Ground-state bootstrap of two coupled Kerr oscillators with two-photon driving

Bosonic modes a and b have, with no cut-off on the number of quanta,
  H = a†²a² + a†a − (a†² + a²) + 2b†²b² − b†b − 0.5a†b†ab − (a†b + b†a).
Bound its lowest eigenvalue E₀ on both sides.

Bounds, including derived ones, are rounded outwards (lower ones down, upper ones up). Widths and growth factors come from the printed numbers, and keep two significant digits.

Means are taken in a ground state, averaged over (a, b) → (−a, −b) and complex conjugation, so they are real. The equations of motion are
  [a, H] = 2a†a² − 0.5b†ab − 2a† + a − b
  [b, H] = −0.5a†ab + 4b†b² − a − b
Stationarity, ⟨[O, H]⟩ = 0, gives
  O = a²: 4⟨a†a³⟩ − ⟨b†a²b⟩ + 4⟨a²⟩ − 4⟨a†a⟩ − 2⟨ab⟩ − 2 = 0
  O = a†b: −2.5⟨a†b†a²⟩ + 4.5⟨b†²ab⟩ − ⟨a†a⟩ + 2⟨ab⟩ − 2⟨b†a⟩ + ⟨b†b⟩ = 0
  O = ab: 1.5⟨a†a²b⟩ + 3.5⟨b†ab²⟩ − ⟨a²⟩ − 0.5⟨ab⟩ − 2⟨b†a⟩ − ⟨b²⟩ = 0
  O = b²: −⟨a†ab²⟩ + 8⟨b†b³⟩ − 2⟨ab⟩ + 2⟨b²⟩ = 0
No operator lowers the ground energy, so ⟨O†[H, O]⟩ ≥ 0:
  O = a: −2⟨a†²a²⟩ + 0.5⟨a†b†ab⟩ + 2⟨a²⟩ − ⟨a†a⟩ + ⟨b†a⟩ ≥ 0
  O = a†: 2⟨a†²a²⟩ − 0.5⟨a†b†ab⟩ − 2⟨a²⟩ + 5⟨a†a⟩ − ⟨b†a⟩ − 0.5⟨b†b⟩ + 1 ≥ 0
  O = b: 0.5⟨a†b†ab⟩ − 4⟨b†²b²⟩ + ⟨b†a⟩ + ⟨b†b⟩ ≥ 0
  O = b†: −0.5⟨a†b†ab⟩ + 4⟨b†²b²⟩ − 0.5⟨a†a⟩ − ⟨b†a⟩ + 7⟨b†b⟩ − 1 ≥ 0
  O = a†a: 4⟨a²⟩ + ⟨b†a⟩ ≥ 0
  O = a†b: 2.5⟨a†²b†a²b⟩ − 4.5⟨a†b†²ab²⟩ + ⟨a†b†a²⟩ − 2⟨b†a²b⟩ + 7⟨a†b†ab⟩ − ⟨b†²ab⟩ − 4.5⟨b†²b²⟩ + ⟨b†a⟩ + 2⟨b†b⟩ ≥ 0

For a short certificate, H equals −2.97 + v†Gv, where the positive pivots of G's Gaussian elimination show that it is a sum of squares:
  v = (a², b†b, b†a, a†b, a†a, 1), G = [0.891, 0, 0, 0, 0, −1; 0, 2, −0.445, 0.445, −0.4505, −1.6055; 0, −0.445, 0.19, 0, 0.102, 0.141; 0, 0.445, 0, 0.211, −0.102, −0.594; 0, −0.4505, 0.102, −0.102, 0.109, 0.3505; −1, −1.6055, 0.141, −0.594, 0.3505, 2.97], pivots ≈ 0.89, 2.0, 0.091, 0.0042, 0.0043, 0.029
So E₀ ≥ −2.97.

By themselves, squares O†O with O above degree 2 add nothing, since their leading terms can't cancel. They count in the rows that impose both ⟨O†O⟩ ≥ 0 and ⟨O†[H, O]⟩ ≥ 0. The table has the least and greatest ⟨H⟩ that the constraints allow, for all O up to a degree, from exactly checked semidefinite duals. The width between them is relative to 0.834, the best upper bound's gain over the best coherent state, whose energy is about −1.751.

constraints | free moments | lower | upper | width | seconds
squares only | 25 | −2.716 | none | — | 0.05
both, degree 2 | 35 | −2.715 | −0.719 | 2.4 | 0.1
both, degree 3 | 76 | −2.5902 | −2.419 | 0.21 | 0.7
both, degree 4 | 138 | −2.585331869 | −2.5809 | 0.0053 | 7
both, degree 5 | 225 | −2.585331868 | −2.585331867 | 1.2×10⁻⁹ | 94

A trial state with 30 oscillator states a mode gives E₀ ≤ −2.585331867. With constraints left out at degree 4, and a looser tolerance that alone can cost up to 9×10⁻⁹, each bound's distance from the opposite end of the best interval, [−2.585331868, −2.585331867], grows by the factor in brackets:

restriction | lower | upper
O above degree 2 only annihilates | −2.605 (×9.8×10⁶) | −2.167 (×94)
O above degree 2 has at most one creation operator | −2.585431 (×50000) | −2.574 (×2.6)
no O above degree 2 mixes modes | −2.669 (×4.2×10⁷) | −1.702 (×200)
⟨O†[H, O]⟩ ≥ 0 only to degree 3, stationarity kept | −2.585331875 (×4.0) | −2.5807 (×1.0)
⟨O†O⟩ only to degree 3 | −2.5874 (×1.0×10⁶) | −2.571 (×3.2)

With ⟨H⟩ at most the trial state's energy, the constraints bound other means, beside uncertified values.

mean of | certified at degree 4 | an optimum with squares only
a†a | [1.31019, 1.31020] | 1.20
b†b | [1.10673, 1.10674] | 1.09
a†²a² | [1.27206, 1.27207] | 1.23
a†² + a² | [2.21878, 2.21879] | 2.21
a†b + b†a | [1.95520, 1.95521] | 1.96
a†b† + ab | [1.63857, 1.63858] | 1.56
a†b†ab | [1.34270, 1.34271] | 1.22

The best coherent state, rounded to a = 1 and b = 0.8, gives E₀ ≤ −1.740. On the Fock states |0, 2⟩, |1, 1⟩, |2, 0⟩, |2, 2⟩, |3, 1⟩,
  H = [2, −√2, 0, −√2, 0; −√2, −0.5, −√2, 0, −√6; 0, −√2, 4, 0, 0; −√2, 0, 0, 4, −√6; 0, −√6, 0, −√6, 6.5],
and the vector (0.41, 1, 0.23, 0.23, 0.34) gives E₀ ≤ −2.24. The ratio ⟨a†²a²⟩/⟨a†a⟩² is in [0.7410, 0.7411], so the number distribution is narrower than Poisson's. The covariance of a†a and b†b is negative, in [−0.10736, −0.10731].